Testing second-order perturbation theory for a three-term power-law potential in four dimensions

(a) A particle in four dimensions has H = −∇² + V with V = r²/10 − r/10 − 18/r (ħ²/2m = 1). E₀ is its lowest energy with angular momentum ℓ = 3. Let C be the energy through second order in P = r²/10 − r/10. First order is too high and the second-order term is negative, which suggests E₀ ≥ C. Prove or refute this.
(b) As in (a), with V = r²/10 − r/5 − 18/r and P = r²/10 − r/5.

Bounds are rounded outwards (lower ones down, upper ones up), and in the proof C is rounded towards E₀. Gaps and percentages come from the rounded numbers as printed.

(a) Writing ψ = r³Yf(r), with Y a spherical harmonic, makes f a radial function in 10 dimensions, with ∇²f = f″ + 9f′/r and weight r⁹.

Without P the state is φ = e^(−2r), at energy −4. Averaging over the normalized φ², ⟨rⁿ⁺¹⟩/⟨rⁿ⟩ = (n + 10)/4, so ⟨r⟩ = 5/2, ⟨r²⟩ = 55/8, ⟨r³⟩ = 165/8, ⟨r⁴⟩ = 2145/32 and ⟨r⁵⟩ = 15015/64. Then the first order is ⟨r²/10 − r/10⟩ = 11/16 − 1/4 = 7/16. The correction gφ solves −∇²g + 4g′ = −r²/10 + r/10 + 7/16, and matching powers gives g = −r³/120 − 7r²/320. The second order is
  ⟨g(P − 7/16)⟩ = ⟨−r⁵/1200 − 13r⁴/9600 + 7r³/1200 + 49r²/5120⟩ = −1001/5120 − 1859/20480 + 77/640 + 539/8192 = −4103/40960
so C = −4 + 7/16 − 4103/40960 < −3.6626.

For real W(r), integrating ‖f′ + Wf‖² by parts gives H = A†A + U, with A = d/dr + W and U = V + div W − W², where div W = W′ + 9W/r (it is enough to treat f that vanish near r = 0). As A†A ≥ 0, E₀ ≥ inf U, and a number lies under U if the difference can be written with no negative term. With W = kr + b + a/r, U = (1/10 − k²)r² − (2bk + 1/10)r − 2ak − b² + 10k + (−2ab + 9b − 18)/r + (8a − a²)/r², and inf U is largest near a = 0.141, b = 1.79 and k = 0.150. For W = 3r/20 + 9/5 + 1/(8r),
  div W = 3/2 + 81/(5r) + 1/r² and W² = 9r²/400 + 27r/50 + 1311/400 + 9/(20r) + 1/(64r²)
  U = 31r²/400 − 16r/25 − 711/400 − 9/(4r) + 63/(64r²)
  r²(U + 73/20) = 31r⁴/400 − 16r³/25 + 749r²/400 − 9r/4 + 63/64 = (r − 3)²[(31/400)(r − 35/31)² + 71/7440] + (1/60)(r − 3/4)² ≥ 0
so E₀ ≥ −73/20 = −3.65. That exceeds C, so the claim is true here.

Upper bound. The mean energy of any trial state is at least E₀. Take f = φ = r^(2/5) e^(−12r/5), so that f′/φ = 2/(5r) − 12/5. Averaging over the normalized φ², ⟨rⁿ⁺¹⟩/⟨rⁿ⟩ = (5n + 54)/24, so ⟨1/r²⟩ = 144/539, ⟨1/r⟩ = 24/49, ⟨r⟩ = 9/4 and ⟨r²⟩ = 177/32. Then
  kinetic = ⟨144/25 − 48/(25r) + 4/(25r²)⟩ = 144/25 − 1152/1225 + 576/13475 = 1872/385
  potential = ⟨r²/10 − r/10 − 18/r⟩ = 177/320 − 9/40 − 432/49 = −26619/3136
and E₀ ≤ 1872/385 − 26619/3136 < −3.6258.

So −3.6500 ≤ E₀ ≤ −3.6258, a gap of 0.50% of the kinetic energy (4.83). Numerically (uncertified) E₀ ≈ −3.62832. On the same scale the lower bound misses it by 0.45%, and the upper by 0.052%. C ≈ −3.66267 lies below the numerical E₀ by 0.71% of that scale.

(b) Without P the state is φ = e^(−2r), at energy −4. Averaging over the normalized φ², ⟨rⁿ⁺¹⟩/⟨rⁿ⟩ = (n + 10)/4, so ⟨r⟩ = 5/2, ⟨r²⟩ = 55/8, ⟨r³⟩ = 165/8, ⟨r⁴⟩ = 2145/32 and ⟨r⁵⟩ = 15015/64. Then the first order is ⟨r²/10 − r/5⟩ = 11/16 − 1/2 = 3/16. The correction gφ solves −∇²g + 4g′ = −r²/10 + r/5 + 3/16, and matching powers gives g = −r³/120 − 3r²/320. The second order is
  ⟨g(P − 3/16)⟩ = ⟨−r⁵/1200 + 7r⁴/9600 + 11r³/3200 + 9r²/5120⟩ = −1001/5120 + 1001/20480 + 363/5120 + 99/8192 = −2607/40960
so C = −4 + 3/16 − 2607/40960 < −3.8761.

With W = kr + b + a/r, U = (1/10 − k²)r² − (2bk + 1/5)r − 2ak − b² + 10k + (−2ab + 9b − 18)/r + (8a − a²)/r², and inf U is largest near a = 0.159, b = 1.77 and k = 0.136. For W = 3r/20 + 17/10 + 1/(4r),
  div W = 3/2 + 153/(10r) + 2/r² and W² = 9r²/400 + 51r/100 + 593/200 + 17/(20r) + 1/(16r²)
  U = 31r²/400 − 71r/100 − 293/200 − 71/(20r) + 31/(16r²)
  r²(U + 58/15) = 31r⁴/400 − 71r³/100 + 1441r²/600 − 71r/20 + 31/16 = (31/400)(r² − 142r/31 + 5)² + r²/1860 ≥ 0
so E₀ ≥ −58/15 > −3.8667. That exceeds C, so the claim is true here.

Upper bound. The state f = e^(−ar) has ⟨rⁿ⁺¹⟩/⟨rⁿ⟩ = (n + 10)/(2a), and kinetic energy a². So ⟨H⟩ = a² + 11/(4a²) − 1/a − 4a, which has a minimum near a = 2.16, and a = 11/5 gives E₀ ≤ 121/25 + 25/44 − 5/11 − 44/5 = −4231/1100 < −3.8463.

So −3.8667 ≤ E₀ ≤ −3.8463, a gap of 0.44% of the kinetic energy (4.66). Numerically (uncertified) E₀ ≈ −3.85552. On the same scale the lower bound misses it by 0.24%, and the upper by 0.20%. C ≈ −3.87615 lies below the numerical E₀ by 0.44% of that scale.